Two coupled potential curves

(a) A particle on the line with two internal states has H = −d²/dx² + [[V₁, C], [C, V₂]] (ħ²/2m = 1), with V₁ = x² + 2x, V₂ = 4x² − 6x and C = x/2. Enclose its lowest energy E₀.
(b) As in (a), with C = x.
(c) As in (a), with C = 2x.

Bounds are rounded outwards (lower ones down, upper ones up). Gaps and percentages come from the rounded numbers as printed.

(a) Each channel obeys −d²/dx² ≥ W′ − W² with a W of its own. So with Uᵢ = Vᵢ + Wᵢ′ − Wᵢ², H ≥ E if U₁ > E and (U₁ − E)(U₂ − E) ≥ C² everywhere.

Take W₁ = W₂ = x/2, and E = −5/2. Then
  U₁ − E = 3x²/4 + 2x + 3 = (3/4)(x + 4/3)² + 5/3
  U₂ − E = 15x²/4 − 6x + 3
  (U₁ − E)(U₂ − E) − C² = 45x⁴/16 + 3x³ + 5x²/4 − 12x + 9 = (x − 2/3)²[(45/16)(x + 6/5)² + 21/5] + (3/4)(x − 8/3)²
so E₀ ≥ −5/2 = −2.5.

Take W₁ = 3x/4 + 3/4 and W₂ = 15x/8 − 3/2, and E = −9/16. Then
  U₁ − E = 7x²/16 + 7x/8 + 3/4 = (7/16)(x + 1)² + 5/16
  U₂ − E = 31x²/64 − 3x/8 + 3/16
  (U₁ − E)(U₂ − E) − C² = 217x⁴/1024 + 133x³/512 − 17x²/128 − 15x/128 + 9/64 = (x − 1/2)²[(217/1024)(x + 69/62)² + 991/63488] + (1/128)(x + 11/4)² + 197/16384
so E₀ ≥ −9/16 > −0.57.

Upper bound. Put exp(−a(x − bᵢ)²/2) in channel i, with overlap exp(−a(b₁ − b₂)²/4). For a = 1, b₁ = −1 and b₂ = −1, the channels' energies are 1/2 + 1/2 − 1 = 0 and 1/2 + 2 + 10 = 25/2, and their coupling is −1/2. So E₀ ≤ 25/4 − √((25/4)² + 1/4) = 25/4 − √629/4 < −0.01.

So −0.57 ≤ E₀ ≤ −0.01, a gap of 28% of the height above the lower adiabatic curve's minimum (1.99). Numerically (uncertified) E₀ ≈ −0.292. On the same scale the lower bounds −2.50 and −0.57 miss it by 111% and 14%, and the upper by 14%.

(b) Take W₁ = W₂ = x/2 − 1/2, and E = −5/2. Then
  U₁ − E = 3x²/4 + 5x/2 + 11/4 = (3/4)(x + 5/3)² + 2/3
  U₂ − E = 15x²/4 − 11x/2 + 11/4
  (U₁ − E)(U₂ − E) − C² = 45x⁴/16 + 21x³/4 − 19x²/8 − 33x/4 + 121/16 = (x − 2/3)²[(45/16)(x + 8/5)² + 21/20] + (1/8)(x − 5)² + 37/48
so E₀ ≥ −5/2 = −2.5.

Take W₁ = 2x/3 + 2/3 and W₂ = 5x/3 − 4/3, and E = −9/10. Then
  U₁ − E = 5x²/9 + 10x/9 + 101/90 = (5/9)(x + 1)² + 17/30
  U₂ − E = 11x²/9 − 14x/9 + 71/90
  (U₁ − E)(U₂ − E) − C² = 55x⁴/81 + 40x³/81 − 124x²/135 − 352x/405 + 7171/8100 = (x − 4/5)²[(55/81)(x + 64/55)² + 76/297] + 599/4500
so E₀ ≥ −9/10 = −0.9.

For a = 1, b₁ = −1 and b₂ = −1, the channels' energies are 1/2 + 1/2 − 1 = 0 and 1/2 + 2 + 10 = 25/2, and their coupling is −1. So E₀ ≤ 25/4 − √((25/4)² + 1) = 25/4 − √641/4 < −0.07.

So −0.90 ≤ E₀ ≤ −0.07, a gap of 42% of the height above the lower adiabatic curve's minimum (1.97). Numerically (uncertified) E₀ ≈ −0.415. On the same scale the lower bounds −2.50 and −0.90 miss it by 106% and 25%, and the upper by 18%.

(c) Take W₁ = W₂ = x/2 − 1/2, and E = −5/2. Then
  U₁ − E = 3x²/4 + 5x/2 + 11/4 = (3/4)(x + 5/3)² + 2/3
  U₂ − E = 15x²/4 − 11x/2 + 11/4
  (U₁ − E)(U₂ − E) − C² = 45x⁴/16 + 21x³/4 − 43x²/8 − 33x/4 + 121/16 = (45/16)(x² + 14x/15 − 3/2)² + (49/80)(x − 15/49)² + 3691/3136
so E₀ ≥ −5/2 = −2.5.

Take W₁ = x/2 + 1/2 and W₂ = 3x/2 − 3/2, and E = −7/4. Then
  U₁ − E = 3x²/4 + 3x/2 + 2 = (3/4)(x + 1)² + 5/4
  U₂ − E = 7x²/4 − 3x/2 + 1
  (U₁ − E)(U₂ − E) − C² = 21x⁴/16 + 3x³/2 − 2x² − 3x/2 + 2 = (21/16)(x² + 4x/7 − 1)² + 11x²/56 + 11/16
so E₀ ≥ −7/4 = −1.75.

For a = 9/5, b₁ = 1 and b₂ = 4/5, the channels' energies are 9/10 + 5/18 + 3 = 188/45 and 9/10 + 10/9 − 56/25 = −103/450, and their coupling is 9e^(−9/500)/5. So E₀ ≤ 1777/900 − √((661/300)² + 81e^(−9/250)/25) < −0.85.

So −1.75 ≤ E₀ ≤ −0.85, a gap of 48% of the height above the lower adiabatic curve's minimum (1.89). Numerically (uncertified) E₀ ≈ −0.876. On the same scale the lower bounds −2.50 and −1.75 miss it by 86% and 46%, and the upper by 1.4%.